Ground-state bootstrap of a tetrahedron of quartic oscillators

On the whole of ℝ⁴, with ħ = 1, H = ½(p_x² + p_y² + p_z² + p_w²) + V and
  V = 0.1(x⁴ + y⁴ + z⁴ + w⁴) + 0.5[(x − w)² + (x − y)² + (x − z)² + (y − w)² + (y − z)² + (z − w)²].
Bound the ground energy E₀ on both sides.

Bounds, including derived ones, are rounded outwards (lower ones down, upper ones up). Widths and growth factors come from the printed numbers, and keep two significant digits.

Expanded, V = 0.1x⁴ + 0.1y⁴ + 0.1z⁴ + 0.1w⁴ + 1.5x² − xy − xz − xw + 1.5y² − yz − yw + 1.5z² − zw + 1.5w². The ground state is invariant under (x, y, z, w) → (−x, −y, −z, −w), (z, w) → (w, z), (y, z) → (z, y) and (x, y) → (y, x). The partial derivatives of V are
  V_x = 0.4x³ + 3x − y − z − w
  V_y = 0.4y³ − x + 3y − z − w
  V_z = 0.4z³ − x − y + 3z − w
  V_w = 0.4w³ − x − y − z + 3w
Stationarity, ⟨[H, O]⟩ = 0, gives
  O = xp_x: ⟨p_x²⟩ = 0.4⟨x⁴⟩ + 3⟨x²⟩ − ⟨xy⟩ − ⟨xz⟩ − ⟨xw⟩
So E₀ = ⟨ε⟩, with ε = 0.3x⁴ + 0.3y⁴ + 0.3z⁴ + 0.3w⁴ + 3x² − 2xy − 2xz − 2xw + 3y² − 2yz − 2yw + 3z² − 2zw + 3w².

Every state has ⟨O†O⟩ ≥ 0, and the ground state also has ⟨O†[H, O]⟩ ≥ 0, as O cannot lower its energy. For O = ∂_x + W, with a polynomial W, these are ⟨P⟩ ≥ 0 and ⟨N⟩ ≥ 0, where
  P = xV_x + W² − W_x, N = ½V_xx − 2WV_x + 0.5|∇W|², and likewise in the other variables.

From above:
  O = ∂_x + 2x: N₁ = −1.6x⁴ − 11.4x² + 4xy + 4xz + 4xw + 3.5
  O = ∂_y + 2y: N₂ = −1.6y⁴ + 4xy − 11.4y² + 4yz + 4yw + 3.5
  O = ∂_z + 2z: N₃ = −1.6z⁴ + 4xz + 4yz − 11.4z² + 4zw + 3.5
  O = ∂_w + 2w: N₄ = −1.6w⁴ + 4xw + 4yw + 4zw − 11.4w² + 3.5
  −ε − 0.25N₁ − 0.25N₂ − 0.25N₃ − 0.25N₄ = 0.1x⁴ + 0.1y⁴ + 0.1z⁴ + 0.1w⁴ − 0.15x² − 0.15y² − 0.15z² − 0.15w² − 3.5
This equals −3.74 + vᵀGv, where the positive pivots of G's Gaussian elimination show that it is a sum of squares:
  v = (w², z², y², x², 1), G = [0.1, 0, 0, 0, −0.075; 0, 0.1, 0, 0, −0.075; 0, 0, 0.1, 0, −0.075; 0, 0, 0, 0.1, −0.075; −0.075, −0.075, −0.075, −0.075, 0.24], pivots ≈ 0.10, 0.10, 0.10, 0.10, 0.015
Hence E₀ ≤ 3.74.

Give weight 1 to x, y, z and w and weight 2 to each momentum. Both conditions, for all O up to a total weight, and stationarity, for products of two such O, form a semidefinite program in the moments. Its least and greatest ⟨H⟩ bound E₀, and its duals are checked exactly. The width between the bounds is relative to the zero-point energy, E₀ − min V ≈ 3.33.

constraints | free moments | lower | upper | width | seconds
⟨V⟩ with position moments only | 7 | 0 | none | — | 0.06
weight 2, without ⟨O†[H, O]⟩ ≥ 0 | 7 | 3.19 | none | — | 0.08
weight 2 (19 operators) | 7 | 3.19 | 3.55 | 0.11 | 0.1
weight 3 (55 operators) | 18 | 3.32737 | 3.3328 | 0.0016 | 0.4
weight 4 (140 operators) | 40 | 3.3276670 | 3.327684 | 5.1×10⁻⁶ | 1
weight 5 (316 operators) | 83 | 3.32766829 | 3.32766832 | 9.0×10⁻⁹ | 11

Trial states give E₀ ≤ 3.56 (Hartree product) and E₀ ≤ 3.32766830 (15 oscillator states a variable). The bootstrap's upper bound passes the first at weight 2.

With constraints left out at weight 3, each bound's distance from the opposite end of the best interval, [3.32766829, 3.32766830], grows by the factor in brackets:

restriction | lower | upper
momenta appear in no product | 3.3263 (×4.6) | 3.411 (×16)
no O above weight 2 mixes variables | 3.3236 (×14) | 3.347 (×3.8)
⟨O†O⟩ only without momenta | 2.03 (×4400) | 3.420 (×18)
⟨O†[H, O]⟩ ≥ 0 only to weight 2, stationarity kept | 3.19 (×460) | 3.55 (×43)
⟨O†O⟩ only to weight 2 | 3.19 (×460) | 3.55 (×43)

The same constraints bound other means. The further columns are uncertified.

mean of | certified at weight 3 | a loose optimum at weight 2, without ⟨O†[H, O]⟩ ≥ 0 | Hartree product state
x² | [0.3664, 0.3725] | 0.4712 | 0.27
xy | [0.1291, 0.1350] | 0.23 | 0 within 10⁻⁴
x⁴ | [0.3965, 0.4045] | 0.2220 | 0.22
p_x² | [0.8715, 0.8736] | 0.82 | 0.91

The loose optimum has ⟨x⁴⟩/⟨x²⟩² = 1.00, as if |x| took a single value, while the true ratio is in [2.85, 3.02]. The covariance of x and y is in [0.1291, 0.1350], so they are correlated. The variance of x is at least 0.366, so the dipole sum rule makes its polarizability at least 4 × 0.366² ≥ 0.535.